Stretching zero-point energy of 1,1-difluorodisilane

Consider the 7 bonds of 1,1-difluorodisilane (SMILES F[SiH](F)[SiH3]), leaving out all other motion: 1 is Si–F (1.624 Å, a = 1.77 Å⁻¹); 2 is Si–Si (2.348 Å, a = 1.19 Å⁻¹); 3 is Si–F (1.624 Å, a = 1.77 Å⁻¹); 4 is Si–H (1.485 Å, a = 1.48 Å⁻¹); 5 is Si–H (1.492 Å, a = 1.47 Å⁻¹); 6 is Si–H (1.491 Å, a = 1.47 Å⁻¹); 7 is Si–H (1.492 Å, a = 1.47 Å⁻¹). With Δrᵢ a bond's extension and aᵢ its Morse parameter, let xᵢ = aᵢΔrᵢ ∈ ℝ, pᵢ = −i∂/∂xᵢ and yᵢ = 1 − exp(−xᵢ). Wilson's kinetic matrix and B3LYP/def2-SVP force constants, rounded and without couplings under 0.4%, give symmetric matrices g and f. In cm⁻¹, H = p·gp + y·fy, with

p·gp = 4.67(p₁² + p₃²) + 1.71p₂² + 38p₄² + 37.4(p₅² + p₆² + p₇²) − 0.84p₁p₂ − 1.1p₁p₃ − 0.96(p₁p₄ + p₃p₄) − 0.8p₂p₃ − 0.95p₂p₄ − 0.71p₂p₅ − 0.7p₂p₆ − 0.69p₂p₇ − 0.88p₅p₆ − 0.86p₅p₇ − 0.87p₆p₇,
y·fy = 43700y₁² + 30600y₂² + 43800y₃² + 33500(y₄² + y₆²) + 33300y₅² + 33200y₇² + 1500y₁y₂ + 1900y₁y₃ + 1000(y₁y₄ + y₃y₄) + 370(y₁y₅ + y₂y₄) + 390(y₁y₆ + y₃y₆) + 1600y₂y₃ + 490y₂y₅ + 470y₂y₆ + 480y₂y₇ + 360y₃y₇ + 510y₅y₆ + 530y₅y₇ + 500y₆y₇.

Bound its lowest eigenvalue E. All claims are about this model, not about experiment.

Bounds, including any figure marked "at least", are rounded outwards (lower ones down, upper ones up); within lower bounds, ε and d·η/2 are rounded up, and the bonds' energies down. The percentages below come from the printed numbers.

Uncoupled, each bond would be a Morse oscillator with energy √(gᵢᵢfᵢᵢ) − gᵢᵢ/4, in all 450.584 + 228.321 + 451.100 + 1118.773 + 1106.634 + 1109.980 + 1104.957 = 5570.349. Since |2gᵢⱼpᵢpⱼ| ≤ ε(gᵢᵢpᵢ² + gⱼⱼpⱼ²) for ε = |gᵢⱼ|/√(gᵢᵢgⱼⱼ), and likewise for f, paying for the cross terms leaves the shares (0.696, 0.517, 0.703, 0.867, 0.931, 0.932, 0.932) of the gᵢᵢ and (0.932, 0.927, 0.931, 0.966, 0.971, 0.964, 0.971) of the fᵢᵢ. So E ≥ 363.02 + 158.13 + 365.06 + 1024.31 + 1052.36 + 1052.25 + 1051.32 = 5066.45, and with one quantum in bond 2 the next level is at least 5381.4.

Completing a square with any vector field F(x) gives p·gp ≥ div F − F·g⁻¹F. Take F = N(y − η) for a matrix N with diagonal d, so that div F = Σdᵢ(1 − yᵢ), and put η = f⁻¹d/2. What remains is a quadratic form, and

E ≥ tr N − d·η/2 whenever f − Nᵀg⁻¹N ⪰ 0.

For N = diag(391.9, 144.7, 394, 1088.9, 1099.1, 1104, 1097.8) that matrix has the pivots 9280, 16700, 6380, 987, 726, 534, 12.5, and E ≥ 5320.4 − 37.25. The choice N = √(gf) makes the matrix vanish. Its trace is half the sum of the harmonic frequencies 441.5, 861.2, 945.3, 2222.8, 2234.3, 2241.4, 2256.2, which before their rounding is at least 5601.344. It has d = (449.49, 224.64, 450.06, 1127.97, 1115.83, 1119.18, 1114.16) and η = (0.00466, 0.00295, 0.00465, 0.0167, 0.0165, 0.0164, 0.0165), whose unrounded values give d·η/2 ≤ 39.357.

From above, take the product of exp(−bᵢ(1 − mᵢ)xᵢ + bᵢyᵢ), with b = (96.73, 133.8, 96.85, 29.69, 29.84, 29.93, 29.79) and means ⟨y⟩ = m = (0.00468, 0.00301, 0.00468, 0.0167, 0.0165, 0.0164, 0.0165). Its energy is 2765.83 (kinetic) + 2765.91 (variances) + 39.52 (m·fm). Ritz's method multiplies it by polynomials in y. Each distance below is to the best opposite bound, 5561.987 or 5562.006, relative to the anharmonic correction 39.357.

method | bound | distance | time
N diagonal | ≥ 5283.15 | 709% | 30 ms
N on bonds that meet (31 entries) | ≥ 5556.0 | 15% | 50 ms
N full (49 entries) | ≥ 5561.987 | 0.048% | 20 ms
degree 0 (1 function) | ≤ 5571.3 | 24% | 50 ms
degree 2 (36 functions) | ≤ 5562.18 | 0.49% | 50 ms
degree 4 (330 functions) | ≤ 5562.009 | 0.056% | 70 ms
degree 6 (1716 functions) | ≤ 5562.006 | 0.048% | 100 ms

Temple's inequality cannot start, since 5381.4 is 181 below the trial energy. So 5561.987 ≤ E ≤ 5562.006 for 1,1-difluorodisilane, and the uncoupled value is too high by at least 8.3.

Forcing some entries of N to zero, and maximizing its trace again, shows what the 5 kinds of pair with the largest |NᵢⱼNⱼᵢ| are worth; the loss is the fall in the lower bound. Couplings are relative to the geometric mean of the diagonal, and the correlation of the y's is the Ritz state's.

pairs | bonds | in g | in f | correlation | loss
(1,3) | Si–F, Si–F | −0.118 | 0.022 | −0.071 | 45
(1,2) | Si–F, Si–Si | −0.149 | 0.021 | −0.083 | 44
(2,3) | Si–Si, Si–F | −0.142 | 0.022 | −0.081 | 41
(2,4) | Si–Si, Si–H | −0.059 | 0.006 | −0.024 | 26
(3,4) | Si–F, Si–H | −0.036 | 0.013 | −0.022 | 16

For other masses, recalculate the full N, and the Ritz value at degree 6 with b and m adapted to the new g. A deuteron on bond 4 makes g₄₄ = 19.69 and 5249.590 ≤ E ≤ 5249.610. A deuteron on bond 5 makes g₅₅ = 19.34 and 5252.690 ≤ E ≤ 5252.709. A deuteron on bond 6 makes g₆₆ = 19.34 and 5251.749 ≤ E ≤ 5251.768. A deuteron on bond 7 makes g₇₇ = 19.34 and 5253.173 ≤ E ≤ 5253.192. In this model deuterium therefore prefers bond 4 (Si–H), by at least 2.1 cm⁻¹.

Gaps and ratios use the printed bounds unless stated. Intermediate decimals and uncertified values are each rounded from full precision. The final lower bound is that of the full N, kept to eight decimals.